Temple's inequality for the quantum Fredrickson–Andersen model on a tetrahedron

The bonds ⟨ij⟩ are 1–2, 1–3, 1–4, 2–3, 2–4, 3–4. Each site is 0 or 1 (excited, at energy δ), and at least one is excited. A site flips with amplitude −g times its number of excited neighbours. Enclose the lowest eigenvalue E₀ for
  (a) g = 2; δ = 1
  (b) g = 3; δ = 8

Bounds on energies and overlaps are rounded outwards (lower ones down, upper ones up). Percentages come from the rounded numbers as printed.

(a) No off-diagonal element is positive, so by Perron–Frobenius some ground state is nonnegative and has every symmetry. Up to the site permutations (1 2 3 4) and (1 2), the amplitudes (with their weights) are ψ₁ on 1000 (4), ψ₂ on 1100 (6), ψ₃ on 1110 (4), ψ₄ on 1111 (1). The weight w counts the configurations that share an amplitude. H is symmetric for the squared norm Σ wψ², and ⟨H⟩ = Σ wψ(Hψ)/Σ wψ². On the amplitudes, H acts as
  (Hψ)₁ = ψ₁ − 6ψ₂
  (Hψ)₂ = −4ψ₁ + 2ψ₂ − 8ψ₃
  (Hψ)₃ = −12ψ₂ + 3ψ₃ − 6ψ₄
  (Hψ)₄ = −24ψ₃ + 4ψ₄

Delete row and column 3. What is left maps (4, 3, 1) to (−14, −10, 4), so none of its levels is below the smallest entry-by-entry ratio of the second vector to the first (Barta). By interlacing, the second level of these equations is at least β = −7/2. Then ⟨(H − E₀)(H − β)⟩ ≥ 0 gives E₀ ≥ ⟨H⟩ − σ²/(β − ⟨H⟩), for a state of variance σ² with ⟨H⟩ < β (Temple), while E₀ ≤ ⟨H⟩.

ψ = (1, 2, 3, 4) has Hψ = (−11, −24, −39, −56), and
  ⟨ψ|ψ⟩ = 4 + 24 + 36 + 16 = 80
  ⟨ψ|Hψ⟩ = −44 − 288 − 468 − 224 = −1024
  ⟨Hψ|Hψ⟩ = 484 + 3456 + 6084 + 3136 = 13160
So ⟨H⟩ = −1024/80 = −64/5 = −12.8 and σ² = 13160/80 − (1024/80)² = 0.66. In terms of the three sums, Temple's bound is (β⟨ψ|Hψ⟩ − ⟨Hψ|Hψ⟩)/(β⟨ψ|ψ⟩ − ⟨ψ|Hψ⟩), so E₀ ≥ [−(7/2)·(−1024) − 13160]/[−(7/2)·80 + 1024] = −399/31 ≥ −12.8710. This state's squared overlap with the ground state is at least (β − ⟨H⟩)/(β − E₀) (Eckart), and so by the lower bound at least 0.992.

Hence −12.8710 ≤ E₀ ≤ −12.8, a gap of 0.51% of the trial energy's depth below the best unsymmetrized configuration (at 1). Numerically (uncertified) E₀ ≈ −12.8569, so the upper bound has 80% of the slack.

(b) Now
  (Hψ)₁ = 8ψ₁ − 9ψ₂
  (Hψ)₂ = −6ψ₁ + 16ψ₂ − 12ψ₃
  (Hψ)₃ = −18ψ₂ + 24ψ₃ − 9ψ₄
  (Hψ)₄ = −36ψ₃ + 32ψ₄

Delete row and column 2. What is left maps (1, 3, 5) to (8, 27, 52), so β = 8.

ψ = (1, 1, 1, 1) has Hψ = (−1, −2, −3, −4), and
  ⟨ψ|ψ⟩ = 4 + 6 + 4 + 1 = 15
  ⟨ψ|Hψ⟩ = −4 − 12 − 12 − 4 = −32
  ⟨Hψ|Hψ⟩ = 4 + 24 + 36 + 16 = 80
So ⟨H⟩ = −32/15 ≤ −2.1333 and σ² = 80/15 − (32/15)² ≈ 0.7822. Then E₀ ≥ [8·(−32) − 80]/[8·15 + 32] = −42/19 ≥ −2.2106.

ψ = (12, 14, 15, 16) has Hψ = (−30, −28, −36, −28), and
  ⟨ψ|ψ⟩ = 576 + 1176 + 900 + 256 = 2908
  ⟨ψ|Hψ⟩ = −1440 − 2352 − 2160 − 448 = −6400
  ⟨Hψ|Hψ⟩ = 3600 + 4704 + 5184 + 784 = 14272
So ⟨H⟩ = −6400/2908 = −1600/727 ≤ −2.2008 and σ² = 14272/2908 − (6400/2908)² ≈ 0.0642. Then E₀ ≥ [8·(−6400) − 14272]/[8·2908 + 6400] = −682/309 ≥ −2.2072. This state's squared overlap with the ground state is at least 0.999.

Hence −2.2072 ≤ E₀ ≤ −2.2008, a gap of 0.063% of the trial energy's depth below the best unsymmetrized configuration (at 8). Numerically E₀ ≈ −2.20315, so the lower bound has 63% of the slack.